Ground-state bootstrap of a triangle of quartic oscillators with a tail

On the whole of ℝ⁴, with ħ = 1, H = ½(p_x² + p_y² + p_z² + p_w²) + V and
  V = 0.25(x⁴ + y⁴ + z⁴ + w⁴) + 0.5(xy + xz + yz + zw).
Bound the ground energy E₀ on both sides.

Bounds, including derived ones, are rounded outwards (lower ones down, upper ones up). Widths and growth factors come from the printed numbers, and keep two significant digits.

Expanded, V = 0.25x⁴ + 0.25y⁴ + 0.25z⁴ + 0.25w⁴ + 0.5xy + 0.5xz + 0.5yz + 0.5zw. The ground state is invariant under (x, y, z, w) → (−x, −y, −z, −w) and (x, y) → (y, x). The partial derivatives of V are
  V_x = x³ + 0.5y + 0.5z
  V_y = y³ + 0.5x + 0.5z
  V_z = z³ + 0.5x + 0.5y + 0.5w
  V_w = w³ + 0.5z
Stationarity, ⟨[H, O]⟩ = 0, gives
  O = xp_x: ⟨p_x²⟩ = ⟨x⁴⟩ + 0.5⟨xy⟩ + 0.5⟨xz⟩
  O = zp_z: ⟨p_z²⟩ = ⟨z⁴⟩ + 0.5⟨xz⟩ + 0.5⟨yz⟩ + 0.5⟨zw⟩
  O = wp_w: ⟨p_w²⟩ = ⟨w⁴⟩ + 0.5⟨zw⟩
  O = xp_z − zp_x: −⟨x³z⟩ + ⟨xz³⟩ + 0.5⟨x²⟩ + 0.5⟨xy⟩ + 0.5⟨xw⟩ − 0.5⟨yz⟩ − 0.5⟨z²⟩ = 0
  O = xp_w − wp_x: −⟨x³w⟩ + ⟨xw³⟩ + 0.5⟨xz⟩ − 0.5⟨yw⟩ − 0.5⟨zw⟩ = 0
  O = yp_z − zp_y: −⟨y³z⟩ + ⟨yz³⟩ + 0.5⟨xy⟩ − 0.5⟨xz⟩ + 0.5⟨y²⟩ + 0.5⟨yw⟩ − 0.5⟨z²⟩ = 0
So E₀ = ⟨ε⟩, with ε = 0.75x⁴ + 0.75y⁴ + 0.75z⁴ + 0.75w⁴ + xy + xz + yz + zw.

Every state has ⟨O†O⟩ ≥ 0, and the ground state also has ⟨O†[H, O]⟩ ≥ 0, as O cannot lower its energy. For O = ∂_x + W, with a polynomial W, these are ⟨P⟩ ≥ 0 and ⟨N⟩ ≥ 0, where
  P = xV_x + W² − W_x, N = ½V_xx − 2WV_x + 0.5|∇W|², and likewise in the other variables.

From below:
  O = ∂_x + 0.8x + 0.27y + 0.27z − 0.05w: P₁ = x⁴ + 0.64x² + 0.932xy + 0.932xz − 0.08xw + 0.0729y² + 0.1458yz − 0.027yw + 0.0729z² − 0.027zw + 0.0025w² − 0.8
  O = ∂_y + 0.27x + 0.8y + 0.27z − 0.05w: P₂ = y⁴ + 0.0729x² + 0.932xy + 0.1458xz − 0.027xw + 0.64y² + 0.932yz − 0.08yw + 0.0729z² − 0.027zw + 0.0025w² − 0.8
  O = ∂_z + 0.27x + 0.27y + 0.82z + 0.32w: P₃ = z⁴ + 0.0729x² + 0.1458xy + 0.9428xz + 0.1728xw + 0.0729y² + 0.9428yz + 0.1728yw + 0.6724z² + 1.0248zw + 0.1024w² − 0.82
  O = ∂_w − 0.05x − 0.05y + 0.32z + 0.82w: P₄ = w⁴ + 0.0025x² + 0.005xy − 0.032xz − 0.082xw + 0.0025y² − 0.032yz − 0.082yw + 0.1024z² + 1.0248zw + 0.6724w² − 0.82
  ε − 0.5P₁ − 0.5P₂ − 0.5P₃ − 0.5P₄ = 0.25x⁴ + 0.25y⁴ + 0.25z⁴ + 0.25w⁴ − 0.39415x² − 0.0074xy + 0.0057xz + 0.0081xw − 0.39415y² + 0.0057yz + 0.0081yw − 0.4603z² + 0.0022zw − 0.3899w² + 1.62
This is 0.9 plus a sum of squares, whose exact Gram matrix has size 11.
Hence E₀ ≥ 0.9.

From above:
  O = ∂_x + 1.8x + 0.1z: N₅ = −3.6x⁴ − 0.2x³z + 1.5x² − 1.8xy − 1.8xz − 0.1yz − 0.1z² + 1.625
  O = ∂_y + 1.8y + 0.1z: N₆ = −3.6y⁴ − 0.2y³z − 1.8xy − 0.1xz + 1.5y² − 1.8yz − 0.1z² + 1.625
  O = ∂_z + 0.1x + 0.1y + 1.9z + 0.1w: N₇ = −0.2xz³ − 0.2yz³ − 3.8z⁴ − 0.2z³w − 0.1x² − 0.2xy − 1.9xz − 0.2xw − 0.1y² − 1.9yz − 0.2yw + 1.5z² − 1.9zw − 0.1w² + 1.82
  O = ∂_w + 0.1z + 1.7w: N₈ = −0.2zw³ − 3.4w⁴ − 0.1z² − 1.7zw + 1.5w² + 1.45
  −ε − 0.28N₅ − 0.28N₆ − 0.24N₇ − 0.29N₈ = 0.258x⁴ + 0.056x³z + 0.048xz³ + 0.258y⁴ + 0.056y³z + 0.048yz³ + 0.162z⁴ + 0.048z³w + 0.058zw³ + 0.236w⁴ − 0.396x² + 0.056xy − 0.012xz + 0.048xw − 0.396y² − 0.012yz + 0.048yw − 0.275z² − 0.051zw − 0.411w² − 1.7673
This is −2.55 plus a sum of squares, whose exact Gram matrix has size 11.
Hence E₀ ≤ 2.55.

Give weight 1 to x, y, z and w and weight 2 to each momentum. Both conditions, for all O up to a total weight, and stationarity, for products of two such O, form a semidefinite program in the moments. Its least and greatest ⟨H⟩ bound E₀, and its duals are checked exactly. The width between the bounds is relative to the zero-point energy, E₀ − min V ≈ 2.00.

constraints | free moments | lower | upper | width | seconds
⟨V⟩ with position moments only | 29 | −0.4031 | none | — | 0.05
weight 2, without ⟨O†[H, O]⟩ ≥ 0 | 26 | 0.94 | none | — | 0.06
weight 2 (19 operators) | 26 | 0.94 | 2.40 | 0.73 | 0.09
weight 3 (55 operators) | 88 | 1.5846 | 1.685 | 0.050 | 0.9
weight 4 (140 operators) | 228 | 1.592736 | 1.5948 | 0.0010 | 21

Trial states give E₀ ≤ 1.684 (Hartree product) and E₀ ≤ 1.592796 (15 oscillator states a variable). The bootstrap's upper bound passes the first at weight 4.

With constraints left out at weight 3, each bound's distance from the opposite end of the best interval, [1.592736, 1.592796], grows by the factor in brackets:

restriction | lower | upper
momenta appear in no product | 1.576 (×2.0) | 2.30 (×7.7)
no O above weight 2 mixes three variables | 1.5845 (×1.0) | 1.685 (×1.0)
⟨O†O⟩ only without momenta | 0.21 (×170) | 2.31 (×7.8)
no O of weight 3 acts on x or y | 1.28 (×38) | 2.05 (×5.0)
no O of weight 3 acts on w | 1.44 (×19) | 1.87 (×3.0)

The same constraints bound other means. The further columns are uncertified.

mean of | certified at weight 3 | a loose optimum at weight 2, without ⟨O†[H, O]⟩ ≥ 0 | Hartree product state
x² | [0.462, 0.515] | 0.7799 | 0.46
z² | [0.479, 0.574] | 0.93 | 0.46
w² | [0.454, 0.508] | 0.78 | 0.46
xy | [−0.108, −0.045] | −0.17 | 0 within 10⁻⁴
zw | [−0.162, −0.085] | −0.39 | 0 within 10⁻⁴
yw | [0.009, 0.053] | 0.13 | 0 within 10⁻⁴
x⁴ | [0.632, 0.691] | 0.6083 | 0.56
p_x² | [0.558, 0.594] | 0.40 | 0.56

The loose optimum has ⟨x⁴⟩/⟨x²⟩² = 1.00, as if |x| took a single value, while the true ratio is in [2.38, 3.24]. The covariance of x and y is in [−0.108, −0.045], so they are anticorrelated. The harmonic approximation min V + ½Σω, with min V ≈ −0.403 and ω ≈ 0.73, 1.09, 1.34, 1.84, gives 2.097, which is provably too high.